Driven Jaynes–Cummings model: lowest level of a sector

A doublet (σz = ±1, σ₊ = σ₋† = |↑⟩⟨↓|) couples to an untruncated oscillator a. In units of a's quantum,
H = a†a + 2.5σz + 1.5(aσ₊ + a†σ₋) + 0.5(σ₊ + σ₋).
Enclose the lowest energy E among the states that H connects to |0,↓⟩ (no quanta).

Bounds are rounded outwards (lower ones down, upper ones up). Gaps, misses and percentage errors come from the printed numbers.

aσ₊ annihilates |0,↓⟩, and σ₊ and a†σ₋ alternately generate |0,↓⟩, |0,↑⟩, |1,↓⟩, |1,↑⟩, |2,↓⟩, …. In this chain d(n) = ⟨n|H|n⟩ and β(n) = ⟨n−1|H|n⟩², counting sites from 0.
|j,↓⟩: d(2j) = j − 2.5, β(2j) = 2.25j.
|j,↑⟩: d(2j+1) = j + 2.5, β(2j+1) = 0.25.
Thus d = −2.5, 2.5, −1.5, 3.5, −0.5, 4.5, 0.5, 5.5, … and β = 0, 0.25, 2.25, 0.25, 4.5, 0.25, 6.75, 0.25, ….

For any weight q > 0, a link can lower the energy by at most qψ(n)² + (β/q)ψ(n−1)², by a completed square. So H ≥ diag R, with R(n) = d(n) − q(n) − β(n+1)/q(n+1) and q(0) = 0. The weights q(2j) = j and q(2j+1) = 2.5 give
R(2j) = j − 2.5 − j − 0.1 = −2.6,
R(2j+1) = j + 2.5 − 2.5 − 2.25 = j − 2.25.
So R = −2.6, −2.25, −2.6, −1.25, −2.6, … and E ≥ R(0) = −2.6.

Now keep sites 0 to 4 exact. For the tail, q(2j) = 0.9j and q(2j+1) = 2.5 give
R(2j) = j − 2.5 − 0.9j − 0.1 = 0.1j − 2.6,
R(2j+1) = j + 2.5 − 2.5 − 2.5 = j − 2.5.
Beyond site 4, R(n) ≥ R(6) = −2.3 ≥ x = −2.5868, so there the pivots of H − x, eliminated inwards by p(n) = d(n) − x − β(n+1)/p(n+1), are at least q(n). From q(5) = 2.5, rounding down:
p(4): 2.0868 − 0.25/2.5 → 1.9868
p(3): 6.0868 − 4.5/1.9868 → 3.8218
p(2): 1.0868 − 0.25/3.8218 → 1.0213
p(1): 5.0868 − 2.25/1.0213 → 2.8837
p(0): 0.0868 − 0.25/2.8837 → 0.0001
All are positive, so E ≥ −2.5868. The state ψ = (100, −17, 25, −3, 3) has Σψ² = 10932 and Σdψ² = −25000 + 722.5 − 937.5 + 31.5 − 4.5 = −25188, and the links subtract 2(1700√0.25 + 425√2.25 + 75√0.25 + 9√4.5) ≥ 3088.1, so ⟨H⟩ ≤ (−25188 − 3088.1)/10932 ≤ −2.5865.

The coupling lowers the level by S = d(0) − E ≈ 0.0866. Each row is a separate certificate, whose pivots keep more digits than the worked ones.
last site kept | lower (pivots) | upper (chain cut there) | gap/S | time
1 | −2.597 | −2.549 | 0.55 | 2 ms
2 | −2.5889 | −2.5831 | 0.067 | 2 ms
3 | −2.5870 | −2.5853 | 0.020 | 2 ms
5 | −2.586648 | −2.586626 | 2.5e-4 | 2 ms
6 | −2.58664427 | −2.58664344 | 9.6e-6 | 2 ms
8 | −2.5866437885 | −2.5866437851 | 3.9e-8 | 4 ms

The bound −2.6 misses by 15% of S, of which 82% is ⟨R⟩ − R(0) and 18% the dropped squares. Uncertified, ⟨a†a⟩ ≈ 0.0621 and ⟨σz⟩ ≈ −0.943.

Second-order perturbation theory about site 0 gives −2.5 − 0.25/5 ≈ −2.550, which is too high by 42% of S. Fourth order adds (0.25/5²)(0.25/5 − 2.25/1) ≈ −0.022, and the sum, −2.572, is too high by 17% of S.

With the couplings scaled by λ, new round weights, and the miss and S taken from each row's upper bound:
λ | bound from the least R | E | its miss/S
0.25 | −2.50625 | [−2.50322, −2.50321] | 95%
0.5 | −2.5250 | [−2.5141, −2.5140] | 79%
1.5 | −3.625 | [−2.968, −2.967] | 141%
2 | −6.75 | [−3.94, −3.93] | 197%
3 | −17.90 | [−7.07, −7.06] | 238%